Bosons with frustrated hopping on the sawtooth chain at filling 1

Each site of the infinite sawtooth chain (a base chain of A sites, with a tip B joined to both ends of each base bond) holds any number of bosons, n = b†b. An A site (1/2 of all) has 2 tip bonds and 2 base bonds, and a B site has 2 tip bonds.
H = Σ_tip K_ij + ¼ Σ_base K_ij + Σ u_i, with K_ij = b_i†b_j + h.c. and u = 4n(n − 1).
Bound e, the lowest energy per site at mean density ⟨n⟩ = 1.

Bounds and percentage ranges are rounded outwards (lower ends down, upper ends up). Gaps and other percentages come from the printed numbers.

Anderson's bound writes H as a sum of overlapping cluster Hamiltonians h, each at least its lowest level. A chemical potential handles the density: replacing u by v = u − n shifts e by −1. Each h conserves N = Σ n, so small N can be diagonalized (levels at or near the minimum are rounded down, to certified floors). For the tail of large N, h is bounded by a sum of one-site floors, since ±K_ij ≤ n_i + n_j.
A tip bond, from A to B, has h = K₁₂ + 0.4v₁ + ½v₂. On |0, 2⟩, |1, 1⟩, |2, 0⟩ it is [3, √2, 0; √2, −0.9, √2; 0, √2, 2.4]. For N = 0…2 the lowest levels are 0, −1.4512, −1.79405. For whole n the floor is 1.6n² − 3n ≥ 2n − 3.6 on A and 2n² − 3.5n ≥ 2n − 3.5 on B, so h ≥ 2N − 7.1, which is at least −1.1 from N = 3 on.
A base bond has h = ¼K₁₂ + 0.1(v₁ + v₂). On |0, 2⟩, |1, 1⟩, |2, 0⟩ it is [0.6, ¼√2, 0; ¼√2, −0.2, ¼√2; 0, ¼√2, 0.6]. For N = 0…2 the lowest levels are 0, −0.35, −0.44032. For whole n the floor is 0.4n² − 0.75n ≥ 0.3n − 0.65 on each end, so h ≥ 0.3N − 1.3, which is at least −0.4 from N = 3 on.
So e ≥ 1 − 1.79405 + 1/2 × (−0.44032) ≥ −1.0143.

For the star of bonds around an A site, let h be 0.86u − 2.53n at the centre, plus the mean of 0.56u − 1.34n + 1.42K over its 2 tip neighbours, plus the mean of 0.03u + 0.04n + 0.25K over its 2 base neighbours. For N = 0…7 the lowest levels are 0, −2.9774, −4.1212, −4.7758, −4.8097, −4.8067, −4.7317, −4.6064, and none is below −4.4178 from there to N = 14. For whole n the floor is 3.44n² − 7.64n ≥ 0.6n − 4.8 on the centre, 1.12n² − 2.5n ≥ 0.6n − 1.98 on each of 2 tips and 0.06n² − 0.165n ≥ 0.6n − 2.43 on each of 2 tips, so h ≥ 0.6N − 13.62, which is at least −4.62 from N = 15 on.
For the star of bonds around a B site, let h be 0.44u − 1.56n at the centre, plus the mean of 0.11u − 0.41n + 0.58K over its 2 tip neighbours. For N = 0…7 the lowest levels are 0, −1.6745, −2.0809, −2.343, −2.35013, −2.1726, −1.7727, −1.1744. For whole n the floor is 1.76n² − 3.9n ≥ 0.6n − 2.74 on the centre and 0.22n² − 0.715n ≥ 0.6n − 1.965 on each of 2 tips, so h ≥ 0.6N − 6.67, which is at least −1.87 from N = 8 on.
The stars add up to H with u replaced by u − 2.9n, so e ≥ 2.9 + 1/2 × (−4.8097) + 1/2 × (−2.35013) ≥ −0.6800.

Trial states bound e from above. The best Gutzwiller product of one-site states that was found has probabilities P(0), P(1), … ≈ 0.057, 0.888, 0.054, 0.001, <0.001, … with |⟨b⟩| = 0.54 on A, and 0.069, 0.861, 0.069, 0.001, <0.001, … with |⟨b⟩| = 0.60 on B; its phases are optimized over a 2-site cell. From its unrounded amplitudes, on-site energy 0.507 and hopping −0.579 give e ≤ −0.0720. Products of clusters of 2 sites, holding 1/2 of the tip bonds, give −0.2361. Matrix-product states of bond dimension 2, 4, 8 and 12 give −0.2614, −0.4451, −0.4452 and −0.4454.

In the table, a cluster's bonds first have equal weights within a class, each with its share of its ends. Then each u, n and bond gets its own weight. The chemical potential is optimized for every entry. Sectors up to the listed N (lower for a row's smaller clusters) are certified one by one. A star's rim is the bonds among its tips. An asterisk means that the tail's floor is reached, so a higher N could do better. Gaps from the reweighted bounds to −0.4454 are relative to T = 0.824, the size of the hopping energy in the matrix-product state.
clusters | sites | N ≤ | states in the largest sector | e ≥ (equal) | e ≥ (reweighted) | gap | seconds
bonds | 2, 2 | 24 | 25 | −1.0131 | −1.0104 | 69% | 0.4
pairs of adjacent bonds of one class | 3, 3, 3 | 6 | 28 | −0.7982 | −0.7640 | 39% | 0.4
triangles | 3 | 6 | 28 | −0.5555 | −0.5555 | 13% | 0.08
stars | 5, 3 | 14 | 3060 | −0.7148 | −0.6748* | 28% | 35
stars with their rims | 5, 3 | 14 | 3060 | −0.5191 | −0.4564* | 1.3% | 24

For the stars with their rims, leaving the weights of n, of u or of the bonds unoptimized gives −0.4994, −0.5139 or −0.5126. With all weights free, also making equivalent sites agree on every P(n) up to n = 4 gives −0.4535. Thus −0.4535 ≤ e ≤ −0.4454, and the Gutzwiller bound is too high by 45% to 47% of T.

With the hopping scaled by s, using reweighted stars with their rims:
s | e ≥ | Gutzwiller e ≤ | its largest |⟨b⟩|
1/4 | −0.0314 (limited by the tail) | 0.0000 | 0
1/2 | −0.1215 (limited by the tail) | 0.0000 | 0
3/4 | −0.2648 (limited by the tail) | 0.0000 | 0
5/4 | −0.6919 (limited by the tail) | −0.2630 | 0.75
3/2 | −0.9664 (limited by the tail) | −0.5182 | 0.82
2 | −1.6064 (limited by the tail) | −1.1342 | 0.89
As e is concave in s, the true hopping energy at s = 1 is at least (−0.6919 + 0.4454)/0.25 = −0.986 and at most (−0.4454 + 0.2648)/0.25 = −0.7224.